Bose–Hubbard model on the tetragonal lattice at fixed chemical potential: moment bootstrap

Each site of the infinite tetragonal lattice (square layers directly above one another) holds any number of bosons, n = b†b. A site has 4 in-plane bonds and 2 interlayer bonds.
H = −Σ_in-plane (b_i†b_j + h.c.) − ½ Σ_interlayer (b_i†b_j + h.c.) + 20 Σ n_i(n_i − 1) − 28 Σ n_i.
Bound e, the lowest energy per site over all particle numbers.

Bounds and proved ranges are rounded outwards (lower ends down, upper ends up). Gaps come from the rounded bounds.

For a first lower bound, dropping (b_i − b_j)†(b_i − b_j) ≥ 0 from every bond leaves 20n(n − 1) − 33n on each site. For n = 0, 1, 2, … this convex function starts 0, −33, −26, 21, so e ≥ −33.

Trial states give the upper bounds −28.000 from a mean-field product with ⟨n⟩ = 1.01 and |⟨b⟩| = 0.14; −28.100 from a product of clusters of 4 sites. A pair gas starts from n = 1 everywhere, with energy −28. Exciting a bond to the normalized first-order correction to its two sites costs Δ = 40, with matrix element τ = 2 and 1 on in-plane and interlayer bonds. Let ψ be the square root of a distribution that excites disjoint bonds with weight y² each, y = 0.049 and 0.024. As ψ ≥ 0 and no off-diagonal element of H is positive, other hops can be dropped, and a bond that is excited with probability w adds at most w(Δ − 2τ/y). The monomer–dimer recursion gives w ≥ 0.002356 and 0.0005642. With 2 and 1 bonds per site that adds at most −0.220, so e ≤ −28.220.

The bootstrap works with the moments of a large periodic lattice's ground state, which stays a ground state when averaged over the space group, complex conjugation and the global phase. Let 1 be a neighbour of site 0 across an in-plane bond and 2 be a neighbour across an interlayer bond, and average over the choices. Then
e = −28⟨n⟩ + 20⟨b†²b²⟩ − 4⟨b₀†b₁⟩ − ⟨b₀†b₂⟩.
Minimizing this under constraints that the ground state obeys gives a lower bound. For any operators O, the matrix ⟨O†O′⟩ is positive (positivity), and ⟨[H, O]⟩ = 0 (stationarity). As no O can lower the energy, the matrix G(O, O′) = ½⟨O†[H, O′] + O′†[H, O]⟩ is positive too (stability). For example,
G(b, b) = 28⟨n⟩ − 40⟨b†²b²⟩ + 4⟨b₀†b₁⟩ + ⟨b₀†b₂⟩
G(b†, b†) = −28 + 52⟨n⟩ + 40⟨b†²b²⟩ − 4⟨b₀†b₁⟩ − ⟨b₀†b₂⟩
G(n, n) = 4⟨b₀†b₁⟩ + ⟨b₀†b₂⟩
G(b², b²) = 16⟨b†²b²⟩ − 80⟨b†³b³⟩ + 8⟨b₀†²b₀b₁⟩ + 2⟨b₀†²b₀b₂⟩
G(b†b², b†b²) = −12⟨b†²b²⟩ − 92⟨b†³b³⟩ − 40⟨b†⁴b⁴⟩ + 8⟨b₀†²b₀b₁⟩ + 2⟨b₀†²b₀b₂⟩ + 4⟨b₀†³b₀²b₁⟩ + ⟨b₀†³b₀²b₂⟩
G(b†², b†²) = −32 + 416⟨n⟩ + 464⟨b†²b²⟩ + 80⟨b†³b³⟩ − 16⟨b₀†b₁⟩ − 4⟨b₀†b₂⟩ − 8⟨b₀†²b₀b₁⟩ − 2⟨b₀†²b₀b₂⟩
G(b, b†b²) = −12⟨b†²b²⟩ − 40⟨b†³b³⟩ + 4⟨b₀†²b₀b₁⟩ + ⟨b₀†²b₀b₂⟩

The first rung is positivity for the operators 1, b₀², b₀³, and b, b† and n on site 0 and its 6 neighbours. Later rungs add stationarity and stability, which grow with the moments in use, and these groups of operators with their adjoints (not counting any that the first rung has):
hops (12 operators): b_i†b_j, n_j on bonds at site 0
far (36 operators): b within two steps
cubics (62 operators): b_i, n_i b_i, n_i b_j, b_i†b_j² on the hops' bonds
pairs (25 operators): b_i², b_i b_j there
quartics (37 operators): b_i†²b_i², b_i†²b_i b_j, n_i n_j there
integers: ⟨O†(n₀ − m)(n₀ − m − 1)O′⟩ is positive, for m = 0…3 and O of degree 2 or less
Each dual certificate is checked in interval arithmetic. Its residual is controlled by a priori bounds ⟨b†ᵏbᵏ⟩ ≤ 1.9, 1.6, 0.59, 0.19, … for k = 1, 2, …, which follow from G(bᵏ, bᵏ) ≥ 0.

Each row keeps the earlier constraints. Where there was a choice, the first column shows the gap that each candidate would leave, and the best was taken. Gaps to −28.220 are relative to the size of the best trial state's retained hopping energy, which is 0.432.
gap if added | added | moments | largest matrix | e ≥ | gap | seconds (other candidates excluded)
– | first rung | 15 | 8 | −35.113 | 1596% | 0.03
– | stationarity and stability | 27 | 8 | −35.113 | 1596% | 0.04
hops 373%, far 1596%, cubics 516%, pairs 1596%, quartics 587%, integers 1106% | hops | 139 | 20 | −29.831 | 373% | 0.1
far 373%, cubics 337%, pairs 372%, quartics 36%, integers 373%* | quartics | 325 | 57 | −28.376 | 36% | 0.4
far 36%, cubics 26%, pairs 36%, integers 34% | cubics | 893 | 57 | −28.331 | 26% | 4
far 13%, pairs 26%, integers 25% | far | 1251 | 57 | −28.278 | 13% | 10
pairs 13%, integers 11% | integers | 1251 | 57 | −28.267 | 11% | 10
– | pairs | 1251 | 57 | −28.267 | 11% | 10
The last rung has 112 stationarity equations. Its gap is 248% without stability, 112%* without quartics, 34% without cubics, 25% without far, 16% without stationarity, 15% without hops, 13% without integers and still 11% without pairs. An asterisk means that the solver stalled short of the optimum, and the entry is the best that was certified with those constraints or some of them.

Some optimal moments of the first and last rungs follow. They are uncertified, and quantities at an optimum use their unrounded values. Extremizing a moment on the last rung, with the energy held below the best trial state's, proves a range for it. A dash marks a first-rung moment that isn't in e, or a range that wasn't calculated.
moment | first rung | last rung | proved range
⟨n⟩ | 1.325 | 1.010 | 0.998 to 1.052
⟨b†²b²⟩ | 0.43 | 0.03 | 0.01 to 0.13
⟨b₀†b₁⟩ | 1.33 | 0.15 | 0.09 to 0.25
⟨b₀†b₂⟩ | 1.325 | 0.093 | –
⟨n₀n₁⟩ | – | 1.017 | –
⟨b†³b³⟩ | – | 0.00003 | –
At the last optimum, G(b, b†b²)² ≤ G(b, b) G(b†b², b†b²) reads 0.0175² ≤ 27.6 × 0.386. The bounds leave open whether the density is exactly 1. In all, −28.267 ≤ e ≤ −28.220.

With stationarity, stability, hops, quartics and cubics added, at other chemical potentials:
coefficient of Σ n | e ≥ | trial state's e | ⟨n⟩
−8 | −8.42 | −8.22 | 0.904 to 1.005
−18 | −18.35 | −18.22 | 0.978 to 1.010
−38 | −41.06 | −40.26 | 1.24 to 1.74
−48 | −58.37 | −56.98 | 1.59 to 2.04